Vibrational levels v = 0 to 5 of ⁷¹Ga⁸¹Br

The ¹Σ⁺ state of ⁷¹Ga⁸¹Br, not rotating, is modelled in cm⁻¹ on the whole line by

H = −0.7538 d²/dx² + V, V = 23970y² + 1900y⁴ + 300y⁵ + 2900y⁶, y = 1 − e⁻ˣ < 1.

Here x = 1.3(r − 2.372) for a bond length r in Å, and the reduced mass 37.796 u gives the kinetic coefficient K = 0.7538. V was fitted to CCSD(T)/def2-TZVPP energies from 2.18 to 2.72 Å (rms error 0.2 cm⁻¹ about its unrounded minimum) and made to keep a single well outside that range; the rounded numbers define H.

Enclose the eigenvalues E₀ < … < E₅. Could a single Morse curve have these 6 levels? All claims are about this model, not about experiment.

Bounds, including derived ones and any figure marked "at least", are rounded outwards (lower ones down, upper ones up). Unless stated otherwise, widths and differences come from the printed numbers.

A lower bound on E₅ from a trial function needs one on E₆ first. The Morse curve M = 24100y² − 3 lies under V, since V − M ≈ 3 − 130y² + 1900y⁴ + 300y⁵ + 2900y⁶ is never negative for y ≤ 1 (Sturm's theorem). Its levels, 269.5669(v + ½) − 0.7538(v + ½)² − 3, are lower bounds by the min–max principle: E₀ ≥ 131.5, E₁ ≥ 399.6, E₂ ≥ 666.2, E₃ ≥ 931.2, E₄ ≥ 1194.7, E₅ ≥ 1456.8 and E₆ ≥ 1717.3.

As trial functions take φ_v = exp(−(178.3 − v)x − 178.8e⁻ˣ) L_v^(356.6 − 2v)(357.6e⁻ˣ), with L a Laguerre polynomial. They are the eigenfunctions of a Morse curve close to 24099y², and their mean energies ε and variances σ² are rational. Kato's inequalities, ε − σ²/(β − ε) ≤ E_v ≤ ε + σ²/(ε − α) for E_(v−1) ≤ α < ε < β ≤ E_(v+1), pass each level's best bound so far to its neighbour. Going down, the first step is 1458.742672 − 1.1893/(1717.3 − 1458.742672) for E₅. Going up from E₀ ≤ 134.27689, the first step is 401.792737 + 0.28140/267.515847 for E₁.

v | ε | σ² | lower | upper
0 | 134.276882 | 0.1487 | 134.27632 | 134.27689
1 | 401.792737 | 0.28140 | 401.79167 | 401.79379
2 | 667.990192 | 0.47048 | 667.98841 | 667.99196
3 | 932.876369 | 0.58335 | 932.87415 | 932.87858
4 | 1196.458248 | 0.71044 | 1196.45553 | 1196.46095
5 | 1458.742672 | 1.1893 | 1458.73807 | 1458.74721

Lehmann's method uses all functions at once: if (H − λ)(H − 1717.3) is negative on a j-dimensional space, at least j levels lie between λ and 1717.3, and as at most 6 lie below that, E_(6−j) > λ. Take exp(−(173.3 + k)x − 178.8e⁻ˣ) for k = 0, …, N − 1, which span φ₀ to φ₅ at N = 6. With Ritz values from above, the widths, in parts per million of the fundamental (267.5 cm⁻¹), are as follows. The first row is the table above, and the others are taken before rounding. Only the first row's time includes optimizing the exponents.

functions | E₀ | E₁ | E₂ | E₃ | E₄ | E₅ | time
one each | 2.1 | 7.9 | 13 | 17 | 20 | 34 | 600 ms
N = 6 | <0.001 | 0.019 | 0.27 | 1.2 | 3.4 | 15 | 8 ms
N = 10 | <0.001 | <0.001 | <0.001 | <0.001 | 0.0024 | 0.41 | 10 ms
N = 14 | <0.001 | <0.001 | <0.001 | <0.001 | <0.001 | <0.001 | 10 ms

For v = 3, ε is provably below E_v (by 4.1×10⁻⁵), so the mean alone would have been a false upper bound. The best of these enclosures for ⁷¹Ga⁸¹Br, rounded outwards, are:

v | E_v | E_v − 2E_(v−1) + E_(v−2)
0 | [134.27661, 134.27662] | –
1 | [401.79224, 401.79225] | –
2 | [667.98993, 667.98994] | [−1.31796, −1.31792]
3 | [932.87641, 932.87642] | [−1.31123, −1.31119]
4 | [1196.45822, 1196.45823] | [−1.30469, −1.30465]
5 | [1458.74169, 1458.74170] | [−1.29836, −1.29832]

A Morse spectrum has equal second differences, so these levels are not one. Extrapolating it from the lowest three gives 10E₂ − 15E₁ + 6E₀ for v = 5. That lies in [1458.67521, 1458.67552], and is too low by at least 0.066 cm⁻¹.

Gaps and ratios use the printed bounds unless stated. Intermediate decimals and uncertified values are each rounded from full precision.